Temple's bound for an excited level of H₈⁷⁺ as a piece of the diamond lattice

Nuclei 1–8, each of charge 1, are fixed at (0,1,3), (1,0,2), (2,1,1), (2,3,3), (3,0,0), (3,2,2), (4,3,1) and (5,2,0), in units of 3/√3. An electron in ℝ³, at distances r₁, …, r₈ from them, has H = −½Δ − 1/r₁ − … − 1/r₈ in atomic units. We enclose the lowest level E that transforms like x under Ci, about the centroid, from a trial function's mean ⟨H⟩ and variance σ².

Bounds are rounded outwards (lower ones down, upper ones up), and gaps come from the printed numbers. Each basis's ⟨H⟩ and Eckart's numerator are rounded up, and ρ and Eckart's denominator down.

The point group Ci makes the sites within {1,8}, {2,7}, {3,6} and {4,5} equivalent. The distances, which the sums use unrounded, are
site | to 1 | to 2 | to 3 | to 4 | to 5 | to 6 | to 7 | to 8 | others' charge/distance, summed
1 | 0 | 3 | 4.90 | 4.90 | 7.55 | 5.74 | 8.49 | 10.2 | 1.26
2 | 3 | 0 | 3 | 5.74 | 4.90 | 4.90 | 7.55 | 8.49 | 1.50
3 | 4.90 | 3 | 0 | 4.90 | 3 | 3 | 4.90 | 5.74 | 1.79
4 | 4.90 | 5.74 | 4.90 | 0 | 7.55 | 3 | 4.90 | 7.55 | 1.38

All trial functions below have E's symmetry. If ρ is at most the next level of that symmetry, then ⟨(H−E)(H−ρ)⟩ ≥ 0, so E ≥ ⟨H⟩ − σ²/(ρ − ⟨H⟩) once ⟨H⟩ < ρ. Birman–Schwinger with N Sturmian shells on each of the 8 sites and a bounded tail certifies these floors under the first three such levels:
N | lowest | second | third | time
2 | −5.56 | −5.56 | −5.56 | 30 ms
4 | −2.95 | −2.93 | −2.90 | 50 ms
6 | −2.37 | −2.26 | −2.15 | 0.2 s
8 | −2.25 | −2.10 | −1.94 | 1.5 s
9 | −2.226 | −2.064 | −1.903 | 3.6 s
So take ρ = −2.07.

As a first trial function u, add up
e^(−rᵢ²) for i = 1, and its negative for i = 8;
3e^(−rᵢ²) for i = 2, and its negative for i = 7;
4e^(−0.12rᵢ²) + 10e^(−rᵢ²) for i = 3, and its negative for i = 6;
−2e^(−rᵢ²) for i = 4, and its negative for i = 5.
With T = −½Δ and V = T − H, normalized u has ⟨T⟩ = 0.6458, ⟨V⟩ = 2.7583, ‖Tu‖² = 1.130, 2⟨Tu,Vu⟩ = 4.835 and ⟨V²⟩ = 8.662. So ⟨H⟩ is in [−2.1126, −2.1125] and σ² = ‖Hu‖² − ⟨H⟩² ≈ 1.130 − 4.835 + 8.662 − 4.463, from unrounded integrals, is at most 0.495, which gives E ≥ −2.1126 − 0.495/0.0425 ≥ −13.8.

Now give each site Gaussians with exponents 0.01×2.5ʲ, j = 0–32 for s, 0–16 for p, 0–7 for d and 2–5 for f, and keep their combinations of that symmetry; the interval integrals take 59 s. Temple uses the Ritz vector, and Lehmann's bound is Temple's maximized over the basis, which grows in j or in angular momentum, whichever gives the smaller σ². The split is the percentage of σ² within 0.12 of a site, from 0.12 to 1.2, and beyond 1.2 (uncertified).
basis | size | ⟨H⟩ | σ² ≤ | split | Temple | Lehmann | its gap/(−E)
s, j≤4 | 20 | −2.128 | 0.358 | 39/52/9 | −8.31 | −7.96 | 266%
s, j≤7 | 32 | −2.180 | 0.245 | 83/13/4 | −4.41 | −4.12 | 88%
s, j≤11 | 48 | −2.182 | 0.0607 | 76/9/15 | −2.73 | −2.69 | 23%
s, j≤16 | 68 | −2.182 | 0.0194 | 25/28/47 | −2.36 | −2.34 | 7.2%
sp, j≤16 | 272 | −2.1948 | 0.00637 | 71/10/19 | −2.246 | −2.243 | 2.2%
sp, j≤21 | 292 | −2.1948 | 0.00247 | 25/26/49 | −2.215 | −2.211 | 0.74%
spd, j≤21 | 452 | −2.19542 | 0.000614 | 76/7/17 | −2.2004 | −2.2002 | 0.22%
spd, j≤26 | 472 | −2.19542 | 0.000199 | 25/21/54 | −2.1971 | −2.1969 | 0.067%
spdf, j≤26 | 584 | −2.195456 | 6.68×10⁻⁵ | 71/12/17 | −2.19599 | −2.19595 | 0.023%
spdf, j≤32 | 608 | −2.195456 | 2.32×10⁻⁵ | 17/33/50 | −2.19565 | −2.19561 | 0.0070%
In the last row Temple's bound is 2.32×10⁻⁵/0.125 ≈ 0.00019 under ⟨H⟩, and beats the Sturmian floor −2.226.

Raising the top exponent from 6.1 to 238 divides σ² by 4.0 and lifts Temple's bound by 1.7, while the unrounded ⟨H⟩ moves by 0.002. A missing cusp costs variance in proportion to (charge × ψ)² at the site. The best ψ has |ψ| = 0.029 at {1,8}, |ψ| = 0.17 at {2,7}, |ψ| = 0.40 at {3,6} and |ψ| = 0.090 at {4,5}, which, counting every site, predicts shares of <1%, 15%, 81% and 4%; within 0.12 of the sites, the row s, j≤7 has <1%, 12%, 83% and 4%.

Leaving out some of the 608 functions moves the two unrounded bounds as follows:
left out | ⟨H⟩ rises by | Lehmann falls by
j>11 | 6.9×10⁻⁶ | 0.32
exponents up to 0.025 | 3.3×10⁻⁸ | 1.3×10⁻⁶
p | 0.0011 | 0.025
d | 0.00041 | 0.0083
f | 3.0×10⁻⁵ | 0.00092
those on {1,8} | 0.00038 | 0.0022
those on {2,7} | 0.010 | 0.028
those on {3,6} | 0.074 | 1.5
those on {4,5} | 0.0032 | 0.013

The second level's floor from N = 6, −2.26, is under E itself and can't serve as ρ. With ρ = −2.1 from N = 8, Temple's last gap would be 0.00024 in place of 0.00019. Lehmann's method with two levels under ρ = −1.91 gives E ≥ −2.19553. Its floor for the second level of this symmetry, with the second Ritz value, puts that level in [−2.02405, −2.02357], which is [0.17140, 0.17196] above E. By Eckart's inequality, at most (⟨H⟩ − E)/(ρ − E) ≤ 7.4×10⁻⁵/0.125 ≤ 0.00060 of the last Ritz vector's squared norm lies outside the true state. Altogether −2.19553 ≤ E ≤ −2.195456.